Whole electrons as constraints: chlorine peroxide (ClOOCl) as the O1–O2 bond stretches, (6e, 6o)

The model geometry is C2, with these bond lengths in Å: Cl1–O1, Cl2–O2 1.78; O1–O2 1.31. Angle: Cl1–O1–O2 112°. Dihedral: Cl1–O1–O2–Cl2 −83°. From there O1–O2 is set to r = 1.31, 2.6, 3.3 and 4.2 Å, the pieces moving rigidly. At each point H is the Coulomb Hamiltonian of 6 electrons in the 6 active orbitals of a ¹A CASSCF/cc-pVDZ solution, with 22 inner orbitals (11 a, 11 b) kept full. This finite model is defined by its integrals in double precision, and its lower bounds say nothing about the continuum.

The active orbitals are rotated to diagonalize their Löwdin population on one side of the bond, A (Cl1 and O1), assigned to A if that exceeds ½, and made natural within each side. At 4.2 Å, A has orbitals 1, 2 and 3 of these (C2 labels; each is a mixture of the two symmetries shown):
1 (a/b): σ(Cl1–O1); O1 2p 54%, Cl1 3p 44%
2 (a/b): O1 2p
3 (a/b): σ*(Cl1–O1); Cl1 3p 50%, O1 2p 41%
4 (a/b): σ(Cl2–O2); O2 2p 54%, Cl2 3p 44%
5 (a/b): O2 2p
6 (a/b): σ*(Cl2–O2); Cl2 3p 50%, O2 2p 41%

E(r) is H's lowest singlet eigenvalue, in millihartree (mEh) from −1068.601 hartree, and the stretching energy is E(4.2 Å) − E(1.31 Å). Do the density-matrix lower bounds share out fractions of an electron, and what does it buy to forbid that?

Energy bounds are rounded outwards (lower ones down, upper ones up). The gaps and percentages that follow come from the printed numbers, and are rounded up where marked ≤.

⟨H⟩ is linear in the one- and two-electron density matrices (the moments), so its minimum under conditions that every state obeys is a lower bound, here certified in interval arithmetic. The minimizing moments are called the optimum. With annihilators a, occupations n = a†a and their total N, ⟨B†B⟩ ≥ 0 for any linear combination B of monomials aa (D), a†a† (Q) or a†a (G). For aaa (T1) or a†aa (T2), the three-electron terms cancel in ⟨B†B + BB†⟩ ≥ 0. The moments are spin-invariant, and obey the sum rules ⟨X(N − 6)⟩ = ⟨XS_z⟩ = 0 for X = 1 or a†a.

A count K, meaning a sum of occupations with integer coefficients, has integer eigenvalues, so ⟨(K − j)(K − j − 1)⟩ ≥ 0 for every whole j. This cut is linear in the moments. It says that if ⟨K⟩ has the fractional part f, then K's variance is at least f(1 − f), where G only asks for 0.

Full CI gives a numerically exact trial state Ψ, and a stretching energy of 28.45 mEh. Each lower bound below is followed by its gap to the trial energy, as a share of that. N_A counts the active electrons on A, and is listed by its mean and variance (rounded and uncertified).
r | E ≤ | N_A in Ψ | E ≥ by DQG | its N_A | E ≥ by DQG+T1+T2 | its N_A
1.31 Å | −0.126 | 3.000, 0.376 | −6.54 (23%) | 3.000, 0.372 | −0.652 (1.8%) | 3.000, 0.375
2.6 Å | 26.641 | 3.000, 0.012 | 19.58 (25%) | 3.000, 0.016 | 26.523 (0.41%) | 3.000, 0.012
3.3 Å | 28.027 | 3.000, 0.000 | 23.31 (17%) | 3.000, 0.002 | 28.019 (0.028%) | 3.000, 0.000
4.2 Å | 28.324 | 3.000, 0.000 | 24.00 (15%) | 3.000, 0.000 | 28.323 (≤ 0.0036%) | 3.000, 0.000
At 4.2 Å neither optimum clearly breaks the cut for N_A, but other counts can still be too sharp.

At 4.2 Å, Ψ has the leading weights |210210⟩ 0.896, |012210⟩ 0.043, |210012⟩ 0.043, |111210⟩ 0.0079 (digits are occupations), and the mean occupations 1.90, 1.00, 0.10, 1.90, 1.00, 0.10. The DQG optimum has 1.89, 1.00, 0.11, 1.89, 1.00, 0.11. A search over coefficients 0 and ±1 now adds, at first one at a time, cuts that are violated by over 0.001 (n with no arrow counts both spins). Each line describes the optimum under the cuts above it, only the first few are shown, and a sum marked ≈ was taken before rounding. From DQG, each line's cut is the best of up to six tried.

From DQG, where E ≥ 24.00:
K = n₁↑ + n₃↑ + n₅↑ has the mean 0.946 + 0.054 + 0.500 ≈ 1.500 and, from its terms' variances and covariances, the variance 0.051 + 0.051 + 0.250 + 2(−0.048 − 0.007 − 0.007) ≈ 0.229, below 0.500×0.500 = 0.250 (in Ψ, 1.500 and 0.250). Imposing ⟨(K − 1)(K − 2)⟩ ≥ 0 gives E ≥ 24.67, with 15% of the gap closed.
K = n₁ + n₃ + n₄↑ + n₅ + n₆ − n₂ has the mean 3.055 and the variance 0.040, below 0.055×0.945 = 0.052 (in Ψ, 3.049 and 0.047). Imposing ⟨(K − 3)(K − 4)⟩ ≥ 0 gives E ≥ 24.68, with 16% of the gap closed so far.
K = n₁↓ + n₂ + n₃ − n₅ has the mean 1.0547 and the variance 0.0428, below 0.0547×0.9453 = 0.0517 (in Ψ, 1.0493 and 0.0469). Imposing ⟨(K − 1)(K − 2)⟩ ≥ 0 gives E ≥ 24.69, with 16% of the gap closed so far.
K = n₁ + n₂ + n₃ − n₄↓ − n₅ − n₆ has the mean 0.9453 and the variance 0.0456, below 0.9453×0.0547 = 0.0517 (in Ψ, 0.9507 and 0.0469). Imposing ⟨K(K − 1)⟩ ≥ 0 gives E ≥ 24.71, with 16% of the gap closed so far.
K = n₁↑ + n₂ + n₃ − n₄ − n₆ has the mean 0.0547 and the variance 0.0458, below 0.0547×0.9453 = 0.0517 (in Ψ, 0.0493 and 0.0469). Imposing ⟨K(K − 1)⟩ ≥ 0 gives E ≥ 24.73, with 17% of the gap closed so far.

At 2.6 Å, the orbitals are 1 [σ(Cl1–O1), a/b], 2 [O1 2p, a/b], 3 [σ*(Cl1–O1), a/b], 4 [σ(Cl2–O2), a/b], 5 [O2 2p, a/b] and 6 [σ*(Cl2–O2), a/b], with the first 3 on A. Ψ has the leading weights |210210⟩ 0.886, |012210⟩ 0.042, |210012⟩ 0.042, |111210⟩ 0.0076, and the mean occupations 1.90, 1.00, 0.10, 1.90, 1.00, 0.10. The DQG optimum has 1.89, 1.00, 0.11, 1.89, 1.00, 0.11.

From DQG, where E ≥ 19.58:
K = n₁↑ + n₃↑ + n₅↑ has the mean 1.500 and the variance 0.239, below 0.500×0.500 = 0.250 (in Ψ, 1.500 and 0.250). Imposing ⟨(K − 1)(K − 2)⟩ ≥ 0 gives E ≥ 20.09, with 7.2% of the gap closed.

The lower bounds after up to 40 such cuts each (at most 12 a round), with the share of each gap that the cut for N_A alone closes, and that all of them close (– if the search found none violated by over 0.001 at the start, or there was no gap):
r | DQG and cuts | N_A alone | all cuts | DQG+T1+T2 and cuts | N_A alone | all cuts
1.31 Å | −6.51 (22%) | – | 0.5% | −0.652 (1.8%) | – | –
2.6 Å | 20.09 (23%) | – | 7.2% | 26.523 (0.41%) | – | –
3.3 Å | 24.11 (14%) | – | 17% | 28.019 (0.028%) | – | –
4.2 Å | 24.74 (13%) | – | 17% | 28.323 (≤ 0.0036%) | – | –

At 4.2 Å, DQG with cuts (6.0 s, the whole search included) is still looser than DQG+T1+T2 without (1.7 s). In this orbital space the stretching energy is at least 24.00 − (−0.126) = 24.126 mEh by DQG, and at least 28.323 − (−0.126) = 28.449 by DQG+T1+T2.